Building the Kantorovich potential of five electrons on 8 sites of a face-centred cubic lattice

A finite lattice model has five electrons, at most two per site. With coordinates in units of 1/√2, the sites are A (2,0,0), B (2,1,1), C (0,0,2), D (2,0,2), E (1,1,2), F (2,2,2), G (1,3,2), H (2,3,3). The softened Coulomb pair energy 300/√(r² + 4) is rounded to w = 134, 122, 113, 106, 100, 90, 83 at squared distances r² = 1, 2, 3, 4, 5, 7, 9. A pair on one site has w = 150. The mean occupations are ρ = A 1.1, B 0.7, C 0.3, D 0.5, E 0.5, F 1, G 0.5, H 0.4. A plan is a mixture of configurations (lists of occupied sites) with these means, and V is the least mean repulsion of any plan. No quantum state with these occupations has less.

The pair energies are
    A   B   C   D   E   F   G   H
A 150 134 106 122 113 106  90  83
B     150 113 134 134 134 113 106
C         150 122 134 106 100  90
D             150 134 122 100 100
E                 150 134 122 113
F                     150 134 134
G                         150 134
H                             150

Given any potential u on the sites, call a configuration's repulsion minus its sum of u its net energy. If c is the lowest of the 504 net energies, averaging gives V ≥ c + Σ u_i ρ_i. Start from the Hartree potential Σ_j w_ij ρ_j, rounded: u = A 592, B 653, C 561, D 619, E 641, F 641, G 582, H 560. The lowest are ABDFG, ADEFG, with c = 1189 − 592 − 653 − 619 − 641 − 582 = −1898, so V ≥ −1898 + 3062.6 = 1164.6.

If every lowest configuration has at most k electrons in a set S, but ρ(S) > k, raising u on S by δ gains δ(ρ(S) − k), until a fuller configuration ties. Each step scans many sets for an S with a large gain. It lists the configurations that are lowest, then one that ties with them soonest and its present net energy.
1. S = AC has ρ = 1.4 but gets 1 from ABDFG, ADEFG. ABCFH has 2 there, at 1112 − 592 − 653 − 561 − 641 − 560 = −1895, so δ = 3. Now u = (595, 653, 564, 619, 641, 641, 582, 560), c = −1901, V ≥ 1165.8.
2. S = ABE has ρ = 2.3 but gets 2 from ABCFH, ABDFG, ADEFG. ABEEH has 4 there, at 1193 − 595 − 653 − 641 − 641 − 560 = −1897, so δ = 4/2 = 2. Now u = (597, 655, 564, 619, 643, 641, 582, 560), c = −1905, V ≥ 1166.4.
3. S = A has ρ = 1.1 but gets 1 from ABCFH, ABDFG, ABEEH, ABEFH, ADEFG. AAEFH has 2 there, at 1135 − 597 − 597 − 643 − 641 − 560 = −1903, so δ = 2. Now u = (599, 655, 564, 619, 643, 641, 582, 560), c = −1907, V ≥ 1166.6.
4. S = ABCDEF has ρ = 4.1 but gets 4 from AAEFH, ABCFH, ABDFG, ABEEH, ABEFH, ADEFG. AAEFF has 5 there, at 1218 − 599 − 599 − 643 − 641 − 641 = −1905, so δ = 2. Now u = (601, 657, 566, 621, 645, 643, 582, 560), c = −1915, V ≥ 1166.8.

The lowest configurations can now be mixed into ρ, and such a plan attains the bound:
probability | configuration | repulsion | sum of u
0.3 | ABCFH | 134 + 106 + 106 + 83 + 113 + 134 + 106 + 106 + 90 + 134 = 1112 | 3027
0.3 | ABDFG | 134 + 122 + 106 + 90 + 134 + 134 + 113 + 122 + 100 + 134 = 1189 | 3104
0.2 | ADEFG | 122 + 113 + 106 + 90 + 134 + 122 + 100 + 134 + 122 + 134 = 1177 | 3092
0.1 | AAEFF | 150 + 113 + 106 + 106 + 113 + 106 + 106 + 134 + 134 + 150 = 1218 | 3133
0.1 | ABEEH | 134 + 113 + 113 + 83 + 134 + 134 + 106 + 150 + 113 + 113 = 1193 | 3108
Hence V = 0.3·1112 + 0.3·1189 + 0.2·1177 + 0.1·1218 + 0.1·1193 = 1166.8, which is 364.29 below the mean field, ½Σ_ij w_ij ρ_i ρ_j = 1531.09. Relative to that 364.29, the gap was 0.60% initially, 0.27% after step 1, 0.11% after step 2 and 0.055% after step 3.